Certified correlations of the spin-1 Heisenberg trimerized chain with biquadratic exchange

Each cell n ∈ ℤ has spins aₙ, bₙ and cₙ of length 1 (ħ = 1), and

H = Σₙ [aₙ·bₙ + bₙ·cₙ + 2 cₙ·aₙ₊₁ − 0.25 [(aₙ·bₙ)² + (bₙ·cₙ)²] − 0.5 (cₙ·aₙ₊₁)²].

Bound the mean of O = (cₙ·aₙ₊₁)², averaged over n, in every ground state, and then other correlations.

Bounds are rounded outwards (lower ones down, upper ones up). Widths come from the printed bounds.

The spectrum of O runs from 1 to 4. A matrix-product state of bond dimension χ = 48 has energy at most U = −8.2842 per cell. A ground state of H is a trial state for H + tΣₙO, so if that operator's energy is at least L(t), then t⟨O⟩ ≥ L(t) − U.

For t = 1, that operator is the sum of the translates of

K = 0.88 a₁·b₁ + 0.12 a₂·b₂ + b₁·c₁ + 2 c₁·a₂ + 0.02 (a₁·b₁)² − 0.27 (a₂·b₂)² − 0.25 (b₁·c₁)² + 0.5 (c₁·a₂)².

The lowest sectors of K begin at −5.349 for total spin 0, −5.76903 for 1 and −5.028 for 2. So ⟨O⟩ ≥ (−5.770 + 8.2842)/1 ≥ 2.514.

For t = −2, take

K = a₂·b₂ + b₁·c₁ + 2 c₁·a₂ − 0.25 (a₂·b₂)² − 0.25 (b₁·c₁)² − 2.5 (c₁·a₂)².

For total spin 0, with b₁ + c₁ of length 0, 1 or 2, the matrix is [[−28/3, 13√3/6, −5√5/6], [13√3/6, −17/2, 7√15/6], [−5√5/6, 7√15/6, −49/6]]. The lowest sectors of K begin at −15.5012 for total spin 0, −15.252 for 1 and −14.842 for 2. The lowest is a root of λ³ + 26λ² + 187λ + 376. So ⟨O⟩ ≤ (−15.502 + 8.2842)/(−2) ≤ 3.609.

Averaged over translations, any state's density matrix on the consecutive sites b₁, c₁, a₂, b₂, c₂, a₃, b₃ (written b₁…b₃) has equal marginals on its first and last four spins. Minimizing the energy over all such matrices, at round values of t picked with hindsight from the optimization below, gives:

t | L(t) | ⟨O⟩
−1 | −11.699 | ≤ 3.415
−0.5 | −9.970 | ≤ 3.372
−0.2 | −8.9893 | ≤ 3.526
0.2 | −7.7685 | ≥ 2.578
0.5 | −6.931 | ≥ 2.706
1 | −5.704 | ≥ 2.580

With t optimized for each side, and shown rounded, the interval closes as follows. Each row rests on separate certificates, which are not printed. Widths are fractions of the operator's spectral range.

best cluster tried of each length, by L(0) | L(0) | best t (lower, upper) | ⟨O⟩ | width | time
b₁…b₂ | −8.742 | 1.051, −1.425 | 1.900 to 3.588 | 56% | 0.05 s
a₁…b₂ | −8.503 | 0.766, −1.065 | 2.540 to 3.545 | 34% | 0.09 s
a₁…c₂ | −8.503 | 0.769, −1.06 | 2.540 to 3.545 | 34% | 0.2 s
b₁…b₃ | −8.366 | 0.454, −0.546 | 2.708 to 3.371 | 22% | 1 s

Without any U, b₁…b₃ allows 1 to 4; with U = −5.99999 (χ = 1), 1.126 to 4; with U = −7.759 (χ = 2), 2.070 to 3.805; with U = −8.171 (χ = 4), 2.510 to 3.527; with U = −8.271 (χ = 8), 2.680 to 3.394.

The same method bounds other means. The last two columns, from the density matrix that gives L(0) and from the trial state, are uncertified.

operator | spectral range | proved on b₁…b₃ | width | at L(0) | trial state
aₙ·bₙ | 3 | −1.406 to −0.974 | 14% | −1.209 | −1.161
cₙ·aₙ₊₁ | 3 | −1.765 to −1.468 | 9.9% | −1.630 | −1.653
(aₙ·bₙ)² | 3 | 1.990 to 2.648 | 22% | 2.322 | 2.226
(cₙ·aₙ₊₁)² | 3 | 2.708 to 3.371 | 22% | 3.055 | 3.087
aₙ·cₙ | 3 | 0.352 to 0.809 | 15% | 0.609 | 0.546
bₙ·aₙ₊₁ | 3 | 0.690 to 0.955 | 8.8% | 0.850 | 0.819
aₙ·aₙ₊₁ | 3 | −0.844 to −0.275 | 19% | −0.569 | −0.490
bₙ·bₙ₊₁ | 3 | −1.253 to −0.806 | 15% | −1.057 | −0.963
aₙ·bₙ₊₁ | 3 | 0.378 to 0.826 | 15% | 0.662 | 0.522

These averages over n have consequences. The spins cₙ and aₙ₊₁ are entangled for at least some n, as −1.468 < −1, the limit for separable states.